An exciton in one subband of a thick well in a magnetic field

The attraction v is the mean of 1/√(r² + z²) over a Gaussian separation z with standard deviation w = 0.5. In excitonic units the relative motion in the continuum plane has H = −½∇² + V, with V = −v + 0.125r² for equal masses and zero pseudomomentum in a field B = 1. Enclose E, the lowest level with angular momentum m = 1.

Bounds are rounded outwards (lower ones down, upper ones up), and coefficients so as to lower each tangent and raise the parabola. Gaps and percentages come from the printed numbers.

On radial functions, with measure r dr, H = −½(d²/dr² + (1/r)d/dr) + 0.5/r² + V. Near 0, v ≈ 1.596 ln(1.060/r), and far out v ≈ 1/r − 0.125/r³. Since V ≥ −1/r, the Coulomb level with no nodes, n = 3/2, gives E ≥ −1²/(2·1.5²) = −2/9. V is convex in 1/r, so it lies above its tangent at r = 1.4, 0.674 − 1.551/r. Hence E ≥ 0.674 − 1.551²/(2·1.5²) ≥ 0.139. V is concave in r², so it lies below the parabola −0.831 + 0.2166r² that touches at r = 1.7. Its frequency is ω = √0.4332, so E ≤ −0.831 + 2ω ≤ 0.486.

The positive function ψ = r (r + 13)^(88.4) exp(−7.17r) has
  Hψ/ψ = V − 25.70445 + 0.555/r + 644.028/(r + 13) − 3863.08/(r + 13)².
Interval arithmetic shows that this exceeds 0.34 everywhere, so by Barta's theorem E does too.
Some values, each from the unrounded v:
r | r·v | V | tangent | parabola | Hψ/ψ
0.05 | 0.244 | −4.88 | −30.3 | −0.830 | 7.18
0.2 | 0.554 | −2.77 | −7.08 | −0.822 | 0.924
0.4 | 0.737 | −1.82 | −3.20 | −0.796 | 0.409
0.8 | 0.881 | −1.02 | −1.26 | −0.692 | 0.352
1 | 0.913 | −0.788 | −0.877 | −0.614 | 0.355
2 | 0.972 | 0.0139 | −0.102 | 0.0354 | 0.353
4 | 0.992 | 1.75 | 0.286 | 2.63 | 0.703
8 | 0.998 | 7.88 | 0.480 | 13.0 | 4.15

Temple's E ≥ ⟨H⟩ − variance/(ρ − ⟨H⟩) needs a floor ρ under all but one level of m = 1. The tangent at r = 2, with n = 5/2, gives 1.475 − 2.923²/(2·2.5²) ≥ 0.791. Counting nodes in a staircase below V gives ρ = 1.44. The trial φ = r (1 + 1.6r)exp(−1.6r) has Hφ = r (5.12 − 2.048r)exp(−1.6r) + Vφ, so ⟨H⟩ ≈ 0.64000 − 0.68090 + 0.42725 = 0.38635, the first term being kinetic, with variance 0.0473. Subtracting 0.0473/1.05 gives E ≥ 0.341.

Lehmann's and Ritz's bounds from r (1 + αr)exp(−αr), with a geometric sequence of α chosen afresh in each row. The moments (uncertified) are Ritz's, and the variance is that of the mixture with the highest Temple bound. Gaps are relative to the last ⟨v⟩.
functions | first α | ratio | ⟨r⟩ | ⟨v⟩ | variance | lower | upper | gap/⟨v⟩ | seconds, given the α
1 | 1.6 | – | 1.69 | 0.681 | 0.047 | 0.341 | 0.387 | 0.067 | 0.01
2 | 2 | 1.2 | 1.60 | 0.694 | 0.023 | 0.351 | 0.369 | 0.026 | 0.01
3 | 2 | 1.3 | 1.63 | 0.687 | 0.0064 | 0.3608 | 0.3668 | 0.0087 | 0.02
5 | 1 | 1.3 | 1.61 | 0.688 | 0.0045 | 0.3632 | 0.3645 | 0.0019 | 0.02
8 | 2 | 1.2 | 1.61 | 0.688 | 6.9e-5 | 0.364026 | 0.364063 | 5.4e-5 | 0.03
12 | 1 | 1.2 | 1.61 | 0.688 | 2.8e-6 | 0.3640554 | 0.3640578 | 3.5e-6 | 0.04
17 | 0.9 | 1.2 | 1.61 | 0.688 | 1.1e-7 | 0.36405743 | 0.36405754 | 1.6e-7 | 0.06

So 0.36405743 ≤ E ≤ 0.36405754. Half of the variance comes from r < 3.7 with one function, and from r < 4.3 with 17. Relative to ⟨v⟩, the earlier lower bounds fall short of the best upper one by 85% (Coulomb), 33% (tangent) and 3.5% (Barta).

Varying B:
B | tangent | parabola | lower | upper
0.35 | −0.1443 | 0.0215 | −0.07625 | −0.07620
0.7 | −0.0034 | 0.259 | 0.14677 | 0.14685
1 | 0.139 | 0.486 | 0.36405 | 0.36406
1.4 | 0.346 | 0.805 | 0.67381 | 0.67382
2.8 | 1.175 | 1.999 | 1.84734 | 1.84737